Sums of squares for a spin-½ chain of period two with YXY, XXZ, XX and XZ terms

Each cell n ∈ ℤ has two spins ½, with Pauli matrices (Xₙ, Yₙ, Zₙ) and (X′ₙ, Y′ₙ, Z′ₙ), and

H = Σₙ [Y′ₙXₙ₊₁Y′ₙ₊₁ + 2 XₙX′ₙZₙ₊₁ − 1.5 X′ₙXₙ₊₁ − 0.5 XₙZ′ₙ].

Bound the ground-state energy per cell, e, by writing H as a constant plus squares.

Bounds are rounded outwards (lower ones down, upper ones up), but values after ≈ are rounded to the nearest. Gaps come from the printed numbers.

Term by term, e ≥ −5. Anticommuting terms do better: (Y′₁X₂Y′₂ + 2X₂X′₂Z₃ − 1.5X′₂X₃ − 0.5X₂Z′₂)² = 7.5, so e ≥ −√7.5 ≥ −2.739.

A square A†A has a nonnegative mean, and a Pauli string's lies in [−1, 1]. Write ≃ for equality once summed over translates.
A = 11 − 2X₂Z′₂ − 6X′₂X₃ + 4Y′₁X₂Y′₂ + 8X₂X′₂Z₃ has A†A = 241 − 44X₂Z′₂ − 132X′₂X₃ + 88Y′₁X₂Y′₂ + 176X₂X′₂Z₃ ≃ 241 − 44X₁Z′₁ − 132X′₁X₂ + 176X₁X′₁Z₂ + 88Y′₁X₂Y′₂.
The summand of H is then ≃ (1/88) A†A − 241/88, so e ≥ −241/88 ≈ −2.7386. That does no better than the anticommuting sets.

Matrix-product states of bond dimension χ give e ≤ −2.484 (χ = 2), −2.576 (χ = 4), −2.594 (χ = 8) and −2.598 (χ = 16 to 32). The best product state found has −2.212, which puts the correlation energy at about 0.386. Gaps to −2.598 below are fractions of that.

A semidefinite program finds the best squares built from all strings, of limited length, in a window of sites (ordered 1, 1′, 2, …), with leftover terms of H bounded by their size:

most factors | most sites spanned | window | strings | e ≥ | gap | time
1 | 1 | 4 | 13 | −5 | 622% | 0.02 s
1 | 1 | 12 | 37 | −5 | 622% | 0.02 s
2 | 2 | 4 | 40 | −3.392 | 206% | 0.02 s
2 | 2 | 10 | 112 | −2.834 | 61% | 0.06 s
2 | 3 | 6 | 100 | −2.73862 | 36% | 0.05 s
3 | 3 | 4 | 112 | −3.392 | 206% | 0.05 s
3 | 3 | 6 | 208 | −2.718 | 31% | 0.3 s
2 | 3 | 10 | 184 | −2.73862 | 36% | 0.2 s
3 | 3 | 8 | 304 | −2.671 | 19% | 2 s
3 | 4 | 6 | 397 | −2.708 | 28% | 1 s
4 | 4 | 6 | 640 | −2.708 | 28% | 3 s

So −2.671 ≤ e ≤ −2.598. The lower bound comes from the row (3, 3, 8), by a separate certificate that is not printed.

uncertified mean | best row's optimum | trial state
Y′ₙXₙ₊₁Y′ₙ₊₁ | −0.454 | −0.427
XₙX′ₙZₙ₊₁ | −0.592 | −0.552
X′ₙXₙ₊₁ | 0.627 | 0.633
XₙZ′ₙ | 0.182 | 0.236